Lehmann's bounds on two ¹A₁ levels of two electrons on charges 1/2, 1/2, 3/2, 1/2 and 1/2 (trigonal bipyramid, R = 2.5 bohr)

Two electrons move in the continuum around fixed point charges: X(1) and X(2) are the poles of a trigonal bipyramid with every edge R, and X(3), X(4) and X(5) go round its equator, where R = 2.5. In atomic units Ĥ = h₁ + h₂ + 1/r₁₂, with h = −∇²/2 − (1/2)/r_X(1) − (1/2)/r_X(2) − (3/2)/r_X(3) − (1/2)/r_X(4) − (1/2)/r_X(5). Energies omit the Coulomb energy among the centres, 5·(1/4)/2.5 + 4·(3/4)/2.5 + (1/4)/4.082 ≈ 1.761. The point group is C2v, with X(1) at (0, 2.04, −0.41), X(3) at (0, 0, 1.03) and X(4) at (1.25, 0, −1.13) and the others placed by symmetry. In the sector ¹A₁ (totally symmetric), the levels are E₀ ≤ E₁ ≤ …, with each multiplet counted once. Enclose the lowest few together.

Energy bounds are rounded outwards (lower ones and ρ down, upper ones up), and certified gaps are rounded up. The height above E₀ and its percentage come from the printed bounds.

The states of h below −0.297 are counted by the eigenvalues above 1 of its Birman–Schwinger kernel. Expanding that in 1425 Sturmians, with a bound on the rest, shows that eigenvalue number 30 is at most 0.957, so there are only 29: 12×a₁ + 7×b₂ + 7×b₁ + 3×a₂. Gaussian orbitals |i⟩ approximate those, and 3×a₁ + b₂ + b₁ more allow for correlation. Bounds on their residuals prove h ≥ Σ eᵢ|i⟩⟨i| − 0.297(1 − P), where P projects on all 34. These are the main ones used below, with their radius about the centre of charge, their mean inverse distance from each kind of centre (which shows where they sit) and their e:

orbital | √⟨r²⟩ | ⟨1/r_X(1)⟩ | ⟨1/r_X(3)⟩ | ⟨1/r_X(4)⟩ | e
1a₁ | 1.44 | 0.42 | 1.45 | 0.43 | −1.9484
2a₁ | 2.11 | 0.45 | 0.60 | 0.60 | −1.2352
3a₁ | 3.3 | 0.36 | 0.46 | 0.31 | −0.8107
4a₁ | 3.3 | 0.39 | 0.36 | 0.37 | −0.7024
5a₁ | 3.7 | 0.31 | 0.35 | 0.35 | −0.6347
6a₁ | 4.5 | 0.25 | 0.31 | 0.29 | −0.5729

Without repulsion a configuration has its bare energy, the sum of its e. A state with an electron outside P is only known to lie above −1.9484 − 0.297 = −2.2454, a ceiling on every bound from these orbitals. Bazley's projection restores part of the repulsion: by Cauchy–Schwarz, 1/r₁₂ is at least the operator that is (Q r₁₂ Q)⁻¹ on a set Q of configurations and 0 elsewhere, so that replacement lowers every level.

Alone in Q, a configuration is lifted by 1/⟨r₁₂⟩, which is less than its true ⟨1/r₁₂⟩, while the others stay at their bare energies. The lowest few are:

sector | configuration | bare | ⟨r₁₂⟩ | bare + 1/⟨r₁₂⟩ | ⟨1/r₁₂⟩
¹A₁ | (1a₁)² | −1.9484 − 1.9484 = −3.8968 | 1.506 | −3.23 | 0.907
¹A₁ | 1a₁ 2a₁ | −1.9484 − 1.2352 = −3.1836 | 2.371 | −2.76 | 0.591
¹A₁ | 1a₁ 3a₁ | −1.9484 − 0.8107 = −2.7591 | 3.091 | −2.44 | 0.441
¹A₁ | 1a₁ 4a₁ | −1.9484 − 0.7024 = −2.6508 | 3.404 | −2.36 | 0.373
¹A₁ | 1a₁ 5a₁ | −1.9484 − 0.6347 = −2.5831 | 3.859 | −2.32 | 0.341
¹A₁ | 1a₁ 6a₁ | −1.9484 − 0.5729 = −2.5213 | 4.349 | −2.29 | 0.298
¹A₁ | (2a₁)² | −1.2352 − 1.2352 = −2.4704 | 2.598 | −2.09 | 0.504

That projection supplies a ρ ≤ Eₙ. Take the lowest n Ritz functions ψ of K correlated Gaussians, with upper bounds λ and residuals r = (Ĥ − λ)ψ. If their matrix of (Ĥ − x)(Ĥ − ρ) has k negative eigenvalues, then at least k levels lie between x and ρ, so Eₙ₋ₖ > x. That is Lehmann's bound. Even with half its kinetic energy, h is certified to stay above −3.3. So with T the electrons' kinetic energy and any s > 0, Ĥ + c ≥ (T + s)/2 for c = 6.6 + s/2. Dividing the product by Ĥ + c gives a weighted bound, in which (ρ + c)μ takes the place of ‖r‖² when x is near λ, for a certified μ ≥ 2⟨r|(T + s)⁻¹|r⟩. For comparison, "one by one" estimates the gap from applying that to single functions from the top down, each taking as its ρ the better of the result for the level above and Bazley's bound on it.

¹A₁ has 15·16/2 (a₁⊗a₁) + 8·9/2 (b₂⊗b₂) + 8·9/2 (b₁⊗b₁) + 3·4/2 (a₂⊗a₂) = 198 configurations. With Q made from the lowest orbitals:

orbitals | size of Q | E₀ ≥ | E₁ ≥ | E₂ ≥
1 | 1 | −3.2329 | −3.1836 | −2.7591
2 | 3 | −3.2266 | −2.7591 | −2.7163
3 | 4 | −3.2242 | −2.7591 | −2.7153
4 | 5 | −3.2220 | −2.7591 | −2.7145
6 | 12 | −3.2112 | −2.7112 | −2.5831
9 | 21 | −3.2089 | −2.7043 | −2.5213
13 | 34 | −3.2060 | −2.6995 | −2.4165
29 | 140 | −3.2012 | −2.6947 | −2.4130
31 | 167 | −3.1906 | −2.6917 | −2.4065
34 | 198 | −3.1778 | −2.6759 | −2.4049

Take n = 2, ρ = −2.405, s = 2 and c = 7.6. In brackets is each Ritz value's gap to its weighted lower bound, with both rounded outwards:

K | λ₀ | λ₁ | seconds
4 | −3.087 (1.368) | −2.581 (1.167) | 0.5
8 | −3.121 (0.280) | −2.620 (0.743) | 1.2
16 | −3.136 (0.067) | −2.638 (0.252) | 2.5
32 | −3.140 (0.017) | −2.643 (0.072) | 5.9
64 | −3.1412 (0.0026) | −2.644 (0.013) | 19
128 | −3.14139 (0.00040) | −2.6451 (0.0020) | 68

At K = 128, the certified gaps compare with the estimates from the matrix's diagonal alone:

level | ‖r‖²/(ρ − λ) | unweighted gap | μ(ρ + c)/(ρ − λ) | weighted gap | one by one
E₀ | 0.0985/0.73639 ≈ 0.13 | 0.15 | 5.52×10⁻⁵·5.195/0.73639 ≈ 0.00039 | 0.00040 | 0.00055
E₁ | 0.0982/0.2401 ≈ 0.41 | 0.40 | 8.98×10⁻⁵·5.195/0.2401 ≈ 0.0019 | 0.0020 | 0.0019

level | leading configurations (uncertified) | best enclosure | height above E₀
E₀ | (1a₁)² 85%, 1a₁ 2a₁ 10% | [−3.14179, −3.14139] | —
E₁ | 1a₁ 2a₁ 76%, (1a₁)² 7% | [−2.6471, −2.6451] | [0.49429, 0.49669] (±0.24%)